Cutting a C₂₄H₁₈ hydrocarbon with four hexagons into fragments: lower bounds in the Hubbard model

The molecule is C₂₄H₁₈, with the SMILES C=Cc1ccc(C=Cc2ccccc2)c2cc3ccccc3cc12. Its 24 carbons, numbered in that order, have one π orbital each, and the 27 bonds are 1–2–…–14, 15–16–…–24, 3–24, 6–15, 9–14, 15–24 and 17–22. The Hamiltonian is H = −Σ tᵢⱼhᵢⱼ + U Σ nᵢ↑nᵢ↓, where hᵢⱼ = Σσ (c†ᵢσ cⱼσ + h.c.) hops along a bond. The hopping tᵢⱼ is 1.1 on 1–2 and 7–8, 0.9 on 2–3, 6–7 and 8–9, and 1 on the other bonds, with U = 12.

We bound E₀, the lowest energy of this finite lattice model with 24 π electrons, using interacting pieces of at most six atoms.

Bounds are rounded outwards (lower ones down, upper ones up). Gaps and percentages come from the printed numbers.

From above, the best determinant found, which breaks spin symmetry with |n↑ − n↓| up to 0.98, gives −4.434 and a matrix-product state of bond dimension 300 gives E₀ ≤ −5.934, with a hopping energy of −11.6. For a lower bound, put xᵢ = nᵢ − 1 and qᵢ = xᵢ²/2. Since Σxᵢ = 0, the on-site terms equal 12Σqᵢ. If H is cut into pieces, E₀ is at least the sum of their lowest eigenvalues, each taken over all electron numbers N and spins S (Anderson's bound).

Start with the bonds. Each term is shared equally among those of the 27 pieces that contain it. Like pieces share a row.

piece | how many | N, S | energy ≥
−1.1h₁₂ + 12q₁ + 6q₂ | 1 | 2, 0 | −0.5090
−0.9h₂₃ + 6q₂ + 4q₃ | 3 | 2, 0 | −0.5806
−h₃₄ + 4q₃ + 6q₄ | 10 | 2, 0 | −0.7016
−h₃,₂₄ + 4(q₃ + q₂₄) | 4 | 2, 0 | −0.8285
−h₄₅ + 6(q₄ + q₅) | 8 | 2, 0 | −0.6056
−1.1h₇₈ + 6(q₇ + q₈) | 1 | 2, 0 | −0.7203

So E₀ ≥ −0.5090 − 3×0.5806 − 10×0.7016 − 4×0.8285 − 8×0.6056 − 0.7203 = −18.1459. The pieces' ground states disagree: ⟨q₃⟩ is 0.047 in {2, 3} but 0.073 in {3, 24} (the symmetry-averaged trial state has 0.022). Moving a little of a term to the piece where it contributes the higher energy raises the sum.

The next table tunes the shares, then adds a free-electron piece that spans the whole graph (its minimum is −Σ|one-electron levels|), and then lets overlapping pieces trade terms Sᵢ·Sⱼ, xᵢxⱼ and longer hops that cancel in the sum. A piece that lies inside a larger one is dropped. A linking piece is a bond that those rings miss, with its neighbours if that makes at most six.

pieces | how many | atoms in each | equal | tuned | free piece | trades | gap/hopping energy | seconds
bonds | 27 | 2 | −18.15 | −17.89 | −17.77 | −17.77 | 102% | 5.9
stars (an atom and its neighbours) | 23 | 3–4 | −9.93 | −7.29 | −7.29 | −7.22 | 11% | 15
connected triples | 37 | 3 | −11.06 | −8.53 | −8.53 | −8.50 | 22% | 20
hexagons with linking pieces | 8 | 4–6 | −7.93 | −7.09 | −7.09 | −7.01 | 9.3% | 28
connected sets of four | 58 | 4 | −10.44 | −6.97 | −6.97 | −6.73 | 6.9% | 190
bonds with all their neighbours | 26 | 4–6 | −9.38 | −6.64 | −6.64 | −6.49 | 4.8% | 94

For the bonds with all their neighbours, the three steps remove 80%, 0% and 4% of the equal shares' gap. The connected sets of four end above the hexagons with linking pieces, although the latter have up to six atoms.

Here is a whole certificate on the hexagons with linking pieces, with the shares from the column “tuned” rounded. A piece's slack is its mean in the trial state less its bound.

piece | copies | N, S | energy ≥ | slack
−1.1h₁₂ − 0.9h₂₃ − 0.4h₃₄ − 0.5h₃,₂₄ + 12(q₁ + q₂) + 9.4q₃ + q₂₄ | 1 | 5, 1/2 | −0.762 | 0.069
−0.6h₃₄ − 0.5(h₃,₂₄ + h₅₆ + h₁₅,₂₄) − h₄₅ − 0.3h₆,₁₅ + 2.6q₃ + 12q₄ + 11.4q₅ + 0.2q₆ + 5.5q₁₅ + 5.8q₂₄ | 1 | 6, 0 | −0.891 | 0.216
−0.5h₅₆ − 0.8h₆₇ − 0.7h₆,₁₅ − 0.4h₇₈ + 0.6q₅ + 11.8q₆ + 8.7q₇ − 0.2q₈ + 1.2q₁₅ | 1 | 4, 1 or 6, 1 | −0.629 | 0.128
−0.1(h₆₇ + h₈₉) − 0.3h₇₈ + 3.3q₇ + 3.6q₈ + 0.1q₉ | 1 | 4, 0 | −0.119 | 0.009
−0.4h₇₈ − 0.8h₈₉ − 0.5(h₉,₁₀ + h₉,₁₄) + 8.6q₈ + 12.2q₉ + 0.8(q₁₀ + q₁₄) | 1 | 5, 1/2 | −0.496 | 0.064
−0.5(h₉,₁₀ + h₉,₁₄) − (h₁₀,₁₁ + h₁₁,₁₂ + h₁₂,₁₃ + h₁₃,₁₄) − 0.3q₉ + 11.2(q₁₀ + q₁₄) + 12(q₁₁ + q₁₂ + q₁₃) | 1 | 6, 0 | −1.212 | 0.017
−(h₁₅,₁₆ + h₁₆,₁₇ + h₂₂,₂₃ + h₂₃,₂₄) − 0.5h₁₅,₂₄ − 0.4h₁₇,₂₂ + 5.3q₁₅ + 12(q₁₆ + q₂₃) + 5.5(q₁₇ + q₂₂) + 5.2q₂₄ | 1 | 6, 0 | −1.515 | 0.402
−(h₁₇,₁₈ + h₁₈,₁₉ + h₁₉,₂₀ + h₂₀,₂₁ + h₂₁,₂₂) − 0.6h₁₇,₂₂ + 6.5(q₁₇ + q₂₂) + 12(q₁₈ + q₁₉ + q₂₀ + q₂₁) | 1 | 6, 0 | −1.478 | 0.262

So E₀ ≥ −0.762 − 0.891 − 0.629 − 0.119 − 0.496 − 1.212 − 1.515 − 1.478 = −7.102. The slacks add up to 1.167, which is this certificate's gap up to rounding, and 34% of that lies in the piece on {15, 16, 17, 22, 23, 24}. The best entry in the table of all the cuts gives −6.49 ≤ E₀ ≤ −5.934.